SU(2) electrons at fillings 1/2, 4/5 and 4/3 of a Landau level that is 90% n = 1 and 10% n = 0, with Yukawa repulsion

Electrons with two degenerate flavours on the infinite plane are confined to a Landau level that is 90% n = 1 and 10% n = 0, with ν particles per flux quantum. Lengths are in magnetic lengths ℓ, and energies in e²/ℓ. The pair potential is v(r) = exp(−1.5r)/r, with transform v̂(k) = 2π/√(k² + 2.25). The level's form factor is F = 1 − (9/20)x, with x = k². We bound ε, the least interaction energy per particle less the uniform mean field, over all flavour states, in this projected model.

Bounds are rounded outwards: lower ones and their terms down, and upper ones (the trial states' energies) up. Gaps and percentages come from the printed numbers.

The guiding centres Rⱼ have a structure factor s = ⟨|Σⱼ exp(ik·Rⱼ)|²⟩/N ≥ 0, averaged over angles and without the mean density's peak. Write x = k² and [f] = ∫s f exp(−x/2) dx. A particle has on average aₘ = 2ν − 2(−1)ᵐ + [Lₘ] ≥ 0 partners of relative angular momentum m, with Laguerre's Lₘ(x). Swapping a pair's flavours gives −(−1)ᵐ, so the SU(2) generators' structure factor, also nonnegative, has moments [Lₘ]′ = 3 − (3/2)aₘ for even m and −3 + (1/2)aₘ for odd m. Pairs of holes can't be negative in number either, so aₘ ≥ 12 − 12/ν for odd m and 4 − 4/ν for even m. With U = (1 − (9/20)x)² v̂/(4π), ε = ε₀ + [U]/2, where ε₀ = −½∫U exp(−x/2) dx = −0.17302, rounded down. Since s ≥ 0, any W ≤ U has [W] ≤ [U], and any Y ≥ 0 has [Y] ≥ 0. A certificate is a W whose moment the constraints bound from below. Interval arithmetic proves each inequality for all x > 0.

ν = 1/2.
W = 0.05255L₀ + 0.0601L₂ + 0.0041L₃ = 0.11675 − 0.1325x + 0.0724x²/2 − 0.0041x³/6 ≤ U
Y = 0.0001L₀ ≥ 0

x | 0.5 | 1 | 2 | 3 | 4 | 7 | 10 | 13.4
U | 0.1811 | 0.0839 | 0.0024 | 0.0267 | 0.1280 | 0.7599 | 1.750 | 3.198
W | 0.0595 | 0.0198 | −0.0089 | 0.0266 | 0.1222 | 0.7287 | 1.728 | 3.197
Y | 0.0001 | 0.0001 | 0.0001 | 0.0001 | 0.0001 | 0.0001 | 0.0001 | 0.0001

So [W] − [Y]′ = 0.2168 − 0.2335ν + 0.0527a₀ + 0.0601a₂ + 0.0041a₃, and ε ≥ −0.17302 + 0.05002 = −0.12300.

ν = 4/5.
W = 0.04945L₀ + 0.0538L₂ + 0.0025L₃ = 0.10575 − 0.1151x + 0.0613x²/2 − 0.0025x³/6 ≤ U
Y = 0.0001L₀ ≥ 0

x | 0.5 | 1 | 2 | 2.7 | 4 | 7 | 10 | 15
U | 0.1811 | 0.0839 | 0.0024 | 0.0104 | 0.1280 | 0.7599 | 1.750 | 3.980
W | 0.0558 | 0.0209 | −0.0052 | 0.0102 | 0.1091 | 0.6590 | 1.603 | 3.869
Y | 0.0001 | 0.0001 | 0.0001 | 0.0001 | 0.0001 | 0.0001 | 0.0001 | 0.0001

So [W] − [Y]′ = 0.2012 − 0.2115ν + 0.0496a₀ + 0.0538a₂ + 0.0025a₃, and ε ≥ −0.17302 + 0.01600 = −0.15702.

ν = 4/3.
W = 0.0518L₀ − 0.00005L₁ + 0.05795L₂ + 0.00345L₃ = 0.11315 − 0.1262x + 0.0683x²/2 − 0.00345x³/6 ≤ U
Y = 0.0002L₀ − 0.0001L₁ + 0.0001L₂ − 0.0001L₃ = 0.0001 + 0.0002x − 0.0002x²/2 + 0.0001x³/6 ≥ 0

x | 0.5 | 1 | 2 | 2.8 | 4 | 7 | 10 | 15.9
U | 0.1811 | 0.0839 | 0.0024 | 0.0150 | 0.1280 | 0.7599 | 1.750 | 4.446
W | 0.0585 | 0.0205 | −0.0073 | 0.0149 | 0.1180 | 0.7059 | 1.691 | 4.429
Y | 0.0002 | 0.0002 | 0.0002 | 0.0002 | 0.0004 | 0.0023 | 0.0088 | 0.0450

So [W] − [Y]′ ≥ 0.03016 + 0.0521(a₀ − 1) + 0.0581(a₂ − 1) + 0.0035(a₃ − 3), and ε ≥ −0.17302 + 0.01508 = −0.15794.

Upper bounds come from Hartree–Fock states with full flavours and one partly filled. Uniform occupation f of a flavour gives its particles fε₀. Each crystal starts as named and is iterated towards self-consistency, which changes its pattern where marked. One crystal that converged poorly is left out.

State | ν = 1/2 | ν = 4/5 | ν = 4/3
uniform occupation | −0.0865 | −0.1384 | −0.1441
stripes | −0.1043 (period 4.4) | −0.1436 (period 4.7) | −0.1497 (period 4.5)
triangular Wigner crystal | −0.1034 | −0.1454 (of holes) | −0.1509
triangular crystal of 2-particle bubbles | −0.1045 | −0.1441 (of holes, relaxed to a honeycomb) | −0.1487
triangular crystal of 3-particle bubbles | −0.0998 | – | –

Optimized lower bounds follow, first from the pair constraints up to a given m, and last with one group of them left out.

Constraints | ν = 1/2 | ν = 4/5 | ν = 4/3 | Time
s ≥ 0 alone | −0.1731 | −0.1731 | −0.1731 | –
m ≤ 1 | −0.1731 | −0.1731 | −0.1731 | 0.03 s
m ≤ 3 | −0.1228 | −0.1568 | −0.1576 | 0.05 s
m ≤ 5 | −0.1228 | −0.1549 | −0.1573 | 0.07 s
m ≤ 7 | −0.1226 | −0.1548 | −0.1572 | 0.1 s
m ≤ 11 | −0.1224 | −0.1547 | −0.1570 | 0.1 s
m ≤ 15 | −0.1223 | −0.1547 | −0.1569 | 0.2 s
m ≤ 19 | −0.1222 | −0.1545 | −0.1568 | 0.2 s
m ≤ 19 without aₘ ≥ 0 | −0.1731 | −0.1731 | −0.1568 | –
m ≤ 19 without the flavour channel | −0.1227 | −0.1547 | −0.1573 | –
m ≤ 19 without hole pairs | – | – | −0.1731 | –

With gaps relative to the best trial energy:
At ν = 1/2, −0.1222 ≤ ε ≤ −0.1045 (17%); at maximal polarization, the pair constraints of the one partly filled flavour give ε ≥ −0.1178.
At ν = 4/5, −0.1545 ≤ ε ≤ −0.1454 (6.3%); at maximal polarization, the pair constraints of the one partly filled flavour give ε ≥ −0.1462.
At ν = 4/3, −0.1568 ≤ ε ≤ −0.1509 (3.9%); at maximal polarization, the pair constraints of the one partly filled flavour give ε ≥ −0.1546.

The first amplitudes at the relaxations' optima are uncertified, and 0 means under 0.0005.

m | 0 | 1 | 2 | 3 | 4 | 5 | 6 | 7
pseudopotential Vₘ | 0.151 | 0.0550 | 0.0929 | 0.0208 | 0.00752 | 0.00323 | 0.00154 | 0.000787
ν = 1/2: aₘ with pair constraints | 0 | 0.92 | 0 | 0 | 3.87 | 2.62 | 0 | 0.31
in the best trial state | 0 | 1.45 | 0 | 1.64 | 0 | 2.27 | 0 | 2.47
ν = 4/5: aₘ with pair constraints | 0 | 2.88 | 0 | 1.38 | 4.08 | 0.44 | 0.23 | 4.58
in the best trial state | 0 | 3.00 | 0 | 3.04 | 0 | 3.18 | 0 | 3.35
ν = 4/3: aₘ with pair constraints | 1.00 | 4.04 | 1.00 | 3.23 | 3.09 | 3.72 | 1.00 | 4.39